Ground-state energy of a 6:2:1 mixture of parallel dipoles with Z = 1, 12 and 20 in 2 dimensions

Classical parallel dipoles of the species P, Q and R, with moments Z = 1, 12 and 20, fill a plane in the proportions 6:2:1. The pair energy is Z_i Z_j/r³. The dipoles are normal to the plane, and there is one per unit area on average. Bound E₀, the infimum of the energy per formula unit P₆Q₂R over all periodic arrangements, with any cell.

Bounds are rounded outwards (lower ones down, upper ones up). Gaps and other differences come from the printed bounds.

Write 1/r³ = (2/√π) ∫ √τ exp(−τr²) dτ. Each Gaussian is nonnegative and so is its transform, so it contributes at least the larger of 0 and ½[(2500/9)π/τ − 694], from the mean density and ΣZ² = 694. They cross at τ = (1250/3123)π. Integrating gives Onsager's smearing bound, E₀ ≥ (4π/3) × 694 × (1250/3123)^(3/2) ≥ 736.

A crystal with the energy ε per particle at density 1 has ερ^(3/2) at density ρ. Coexisting crystals at equal pressure then have the mean energy ⟨ε^(2/5)⟩^(5/2), so the table gives ε^(2/5). It has the pure crystals and the best compounds tried (overall or for this composition), whose free parameters are tuned within a range.
formula | structure type | if unmixed | change | value, at most
P | triangular | – | – | 1.81637
Q | triangular | – | – | 13.26012
R | triangular | – | – | 19.95384
PQ | checkerboard | 7.53825 | −0.10 | 7.43669
P₂Q | double rows (b/a = 2.23) | 5.63095 | −0.12 | 5.51464
P₂R | double rows (b/a = 2) | 7.86219 | −0.18 | 7.68523
P₂R | centred honeycomb | 7.86219 | −0.18 | 7.68527
P₄Q | squares in squares | 4.10512 | −0.11 | 3.99684
P₄R | squares in squares | 5.44386 | −0.18 | 5.26740
P₆Q | triangles in triangles | 3.45119 | −0.092 | 3.35937
P₆R | triangles in triangles | 4.40744 | −0.18 | 4.23228
The lowest combination with the right composition is 2 PQ + P₄R, with E ≤ 872.43. Here PQ is p4mm with a = 1.545, P at (0, 0), Q at (1/2, 1/2). Here P₄R is p4mm with a = 2.056, R at (0, 0), P at (0.271, 1/2).

More generally, replace each pair energy by a smooth h_ij(r) that is no larger. If the matrix of Fourier transforms ĥ_ij(k) is positive semidefinite, the sum of h over all pairs and self-pairs is a sum of squares over k, so keeping k = 0 alone gives E₀ ≥ [Σ n_i n_j ĥ_ij(0)/9 − Σ n_i h_ii(0)]/2, where n = 6, 2, 1. A semidefinite program takes h_ij as a Gaussian-smoothed pair energy plus a polynomial in r² times a Gaussian, and interval arithmetic verifies it. Its dual is the relaxed optimum, a set of neighbour shells (uncertified, and counted only above 0.02 neighbours) that no crystal need have. The table has the nearest shell of the pairs with R. Gaps are relative to the size of the upper bound.
method | R around P | R around Q | R around R | lower bound | gap | seconds (per Gaussian width)
Gaussians | – | – | – | 736 | 16% | –
degree 3 | 1.36 at 1.25 | – | – | 861.0 | 1.3% | 0.98
degree 7 | 1.45 at 1.21 | 1.19 at 1.82 | 2.14 at 2.16 | 868.07 | 0.50% | 2.0
degree 15 | 1.33 at 1.19 | 1.22 at 1.77 | 1.73 at 2.25 | 868.74 | 0.42% | 4.1
degree 25 | 1.32 at 1.19 | 1.23 at 1.77 | 1.74 at 2.25 | 868.76 | 0.42% | 12
So 868.76 ≤ E₀ ≤ 872.43. For comparison, PQ has 4 P around P at 1.54, 4 Q around P at 1.09 and 4 Q around Q at 1.54; P₄R has 2 P around P at 0.67, 2 R around P at 1.17 and 4 R around R at 2.06.

Do the species mix? For one species with Z = 1 at density 1, the same method proves an energy ε of at least 4.4463725 per particle. By scaling, a fully separated state, whatever its crystals, has E ≥ 9[Σ n (Z²ε)^(2/5)/9]^(5/2) ≥ 923.40, and the pure crystals above give E ≤ 923.41. The combination above is lower, so mixing saves between 50.97 and 54.65 per formula unit.